Ising model on the fcc lattice, with J₁, J₃ and Y

The infinite fcc lattice consists of the integer points (x, y, z) with x + y + z even, with metric R² = x² + y² + z². Each site has a spin σ = ±1, and H = Σ J σᵢσⱼ + Σ Y σᵢσⱼσₖσₗ, counting each pair once, with couplings labelled by symmetry class. Y acts on every image of the square (1,−1,0), (0,0,0), (2,0,0), (1,1,0) (3 per site).

class | R² | example | pairs per site
1 | 2 | (0,0,0) to (1,1,0) | 6
3 | 6 | (0,0,0) to (2,1,1) | 12

Bound the ground-state energy per site, E₀, for (J₁, J₃, Y) = (−3, 1, −1), (−4, 1, 1), (4, −1, 1) and (2, 1, 1).

With spatial averages C = ⟨σᵢσⱼ⟩ and U = ⟨σᵢσⱼσₖσₗ⟩, the energy per site is E = 6J₁C₁ + 12J₃C₃ + 3YU. An inequality that holds in every state of a small cluster can be averaged over all the cluster's symmetry images. That makes it a linear constraint on these moments in any configuration, periodic or not. Below, a, b, c, … are the values on a cluster's sites, in order, and brackets give the classes of their pairs. Each step adds a constraint that the last optimum violates, and minimizes E again. The steps were picked from a wider search, with the final certificate known.

For (−3, 1, −1), E = −18C₁ + 12C₃ − 3U. Term by term, E ≥ −33 at the moments (C₁, C₃, U) = (1, −1, 1).
On the triangle a (0,0,0), b (1,1,0), c (−1,0,1) [ab, ac in class 1; bc in 3], ⟨(b+c−a)²⟩ = 3 − 4C₁ + 2C₃ ≥ 1, as the sum is odd, so L₁ = 1 − 2C₁ + C₃ ≥ 0. It was −2 at the last optimum; now linear programming gives E ≥ −15 at (0, −1, 1).
On the equilateral triangle a (1,2,−1), b (0,0,0), c (2,1,1) [all pairs in class 3], (a+b+c)² ≥ 1 gives L₂ = 1 + 3C₃ ≥ 0. It was −2; now E ≥ −13 at (1/3, −1/3, 1).
On a (−1,0,−1), b (1,−1,0), c (0,0,0), d (2,0,0), e (1,1,0), f (0,1,1), add these lines, whose means follow the arrows:
  bd − (bc + ce + de) − 2(ac + cf) → −6C₁
  2(ab + ae + af + bf + df) → 10C₃
  be − cd → 0, in a further class 2, with R² = 4
  −bcde → −U
Over 2⁶ states the least sum is −5, so L₃ = 5 − 6C₁ + 10C₃ − U ≥ 0. It was −4/3; now E ≥ −87/7 at (3/7, −1/7, 1).
On a (−1,0,−1), b (1,−1,0), c (0,0,0), d (2,0,0), e (1,1,0), f (0,−1,1), g (0,1,1), add:
  −(bc + ce) − 2(ac + cf + cg) → −8C₁
  ab + ae + af + ag + bg + df + dg + ef → 8C₃
  fg − cd → 0, in class 2
  −bcde → −U
Over 2⁷ states the least sum is −5, so L₄ = 5 − 8C₁ + 8C₃ − U ≥ 0. It was −4/7; now E ≥ −12 at (1/2, 0, 1).
The certificate is E + 12 = 6L₁ + (3/4)L₄ + (9/4)(1 − U), in which no term is negative. From above, a search of periodic cells suggests σ = −1 only where x + y − z ≡ 0, 2 mod 8 (4-site cell). Per cell 6 of 24 and 24 of 48 pairs are antiparallel, which matches the optimum, so E₀ = −12.
Relative to the ordering energy (a uniformly random configuration’s energy minus this one’s), 12, the gap went 175%, 25%, 8.3%, 3.6%, 0, and dropping one constraint reopens it to 25% (L₁) or 3.6% (L₄). For general couplings the multipliers are −6J₁ − 12J₃ on L₁, (3J₁ + 12J₃)/4 on L₄ and (−3J₁ − 12J₃ − 12Y)/4 on (1 − U). Varying Y alone, the proof holds for Y ≤ −1/4. Above −1/4 the structure is beaten by σ = −1 only where z ≡ 0, 1 mod 4 (4-site cell), with moments (1/3, −1/3, −1/3).

For (−4, 1, 1), E = −24C₁ + 12C₃ + 3U. With L₁ to L₄, E ≥ −15 at (1, 1, −1).
On the square a (1,−1,0), b (0,0,0), c (2,0,0), d (1,1,0), add:
  −(ab + ac + bd + cd) → −4C₁
  2abcd → 2U
Over 2⁴ states the least sum is −2, so L₅ = 1 − 2C₁ + U ≥ 0. It was −2; now E ≥ −13 at (1/3, −1/3, −1/3).
The certificate is E + 13 = 9L₁ + L₂ + 3L₅. Take σ = −1 only where z ≡ 0, 1 mod 4 (4-site cell). Per cell 8 of 24 and 32 of 48 pairs are antiparallel, which matches the optimum, so E₀ = −13.
Relative to the ordering energy, 13, the gap went 15%, 0, and dropping one constraint reopens it to 15% (L₁) or 15% (L₅). Dropping just L₂ costs nothing. The simpler choice of σ = +1 everywhere has moments (1, 1, 1), so the certificate's nonzero term is L₂ = 4, and it lies 4 above the lower bound.

For (4, −1, 1), E = 24C₁ − 12C₃ + 3U. With L₁ to L₅, E ≥ −39 at (−1, 1, −1).
On (0,0,0), (1,1,0), (1,0,1) [all pairs in class 1], (a+b+c)² ≥ 1 gives L₆ = 1 + 3C₁ ≥ 0. It was −2; now E ≥ −23 at (−1/3, 1, −1).
On (2,0,0), (1,1,0), (0,−1,1) [ab in 1; ac, bc in 3], (a+b−c)² ≥ 1 gives L₇ = 1 + C₁ − 2C₃ ≥ 0. It was −4/3; now E ≥ −15 at (−1/3, 1/3, −1).
On the sites of L₅, add:
  ab + ac + bd + cd → 4C₁
  2abcd → 2U
Over 2⁴ states the least sum is −2, so L₈ = 1 + 2C₁ + U ≥ 0. It was −2/3; now E ≥ −13 at (−1/3, 1/3, −1/3).
The certificate is E + 13 = 4L₆ + 6L₇ + 3L₈. Take σ = −1 only where 2x + z ≡ 0, 1 mod 4 (4-site cell, chalcopyrite-like order). Per cell 16 of 24 and 16 of 48 pairs are antiparallel, which matches the optimum, so E₀ = −13.
Relative to the ordering energy, 13, the gap went 200%, 77%, 15%, 0, and dropping one constraint reopens it to 62% (L₆), 62% (L₇) or 15% (L₈). As C₃ = 1/3 + (1/6)L₆ − (1/2)L₇, any configuration within ε of E₀ has 1/3 − (1/12)ε ≤ C₃ ≤ 1/3 + (1/24)ε.

For (2, 1, 1), E = 12C₁ + 12C₃ + 3U. With L₁ to L₈, E ≥ −9 at (−1/3, −1/3, −1/3).
On a (1,0,−1), b (0,1,−1), c (1,−1,0), d (0,0,0), e (2,0,0), f (−1,1,0), g (1,1,0), k (0,2,0), l (0,−1,1), m (−1,0,1), o (1,0,1), p (0,1,1), r (2,1,1), s (1,2,1), t (0,0,2), u (1,1,2), add:
  2(dg + do + dp + go + gp + op) + ac + ad + ae + ag + bd + bf + bg + bk + cd + ce + co + df + dl + dm + eg + eo + fk + fp + gk + gr + gs + kp + lm + lo + lt + mp + mt + or + ot + ou + ps + pt + pu + rs + ru + su → 48C₁
  2(af + ak + al + ap + ar + bc + be + bm + bo + bs + cm + cp + cr + ct + dr + ds + du + el + ep + es + eu + fl + fo + fs + ft + gl + gm + gt + km + ko + kr + ku + lu + mu + rt + st) → 72C₃
  acgo + adeo + bdkp + bfgp + cdeg + dfgk + dlpt + dmot + gosu + gpru + lmop + oprs → 12U
Over 2¹⁶ states the least sum is −28, so L₉ = 7 + 12C₁ + 18C₃ + 3U ≥ 0. It was −4; now E ≥ −19/3 at (−1/3, −1/9, −1/3).
On a cluster of 19 sites, optimized weights (not listed), checked on all 2¹⁹ states, give L₁₀ = 25 + 69C₁ + 45C₃ + 15U ≥ 0. It was −8; now E ≥ −17/3 at (0, −2/9, −1).
On the regular octahedron a (1,0,−1), b (1,−1,0), c (0,0,0), d (2,0,0), e (1,1,0), f (1,0,1), add:
  abef + acdf + bcde → 3U
Over 2⁶ states the least sum is −1, so L₁₁ = 1 + 3U ≥ 0. It was −2; now E ≥ −215/39 at (−5/39, −29/117, −1/3).
The certificate is E + 215/39 = (16/39)L₉ + (4/39)L₁₀ + (1/13)L₁₁. Take σ = −1 only where y ≡ 0 mod 2 (2-site cell, L1₀ order). Per cell 8 of 12 and 16 of 24 pairs are antiparallel, and the moments are (−1/3, −1/3, 1), so −215/39 ≤ E₀ ≤ −5. The gap, (4/39)·2 + (1/13)·4 = 20/39, comes from L₁₀ = 2 and L₁₁ = 4. The search did not close it.
Relative to the ordering energy, 5, the gap went 80%, 27%, 13%, 10%, and dropping one constraint widens it to 17% (L₉), 27% (L₁₀) or 13% (L₁₁). The simpler choice of σ = +1 everywhere has moments (1, 1, 1), so the certificate's nonzero terms are L₉ = 40, L₁₀ = 154 and L₁₁ = 4, and it lies (16/39)·40 + (4/39)·154 + (1/13)·4 = 1268/39 above the lower bound.

The searches whose results were kept took 5 s.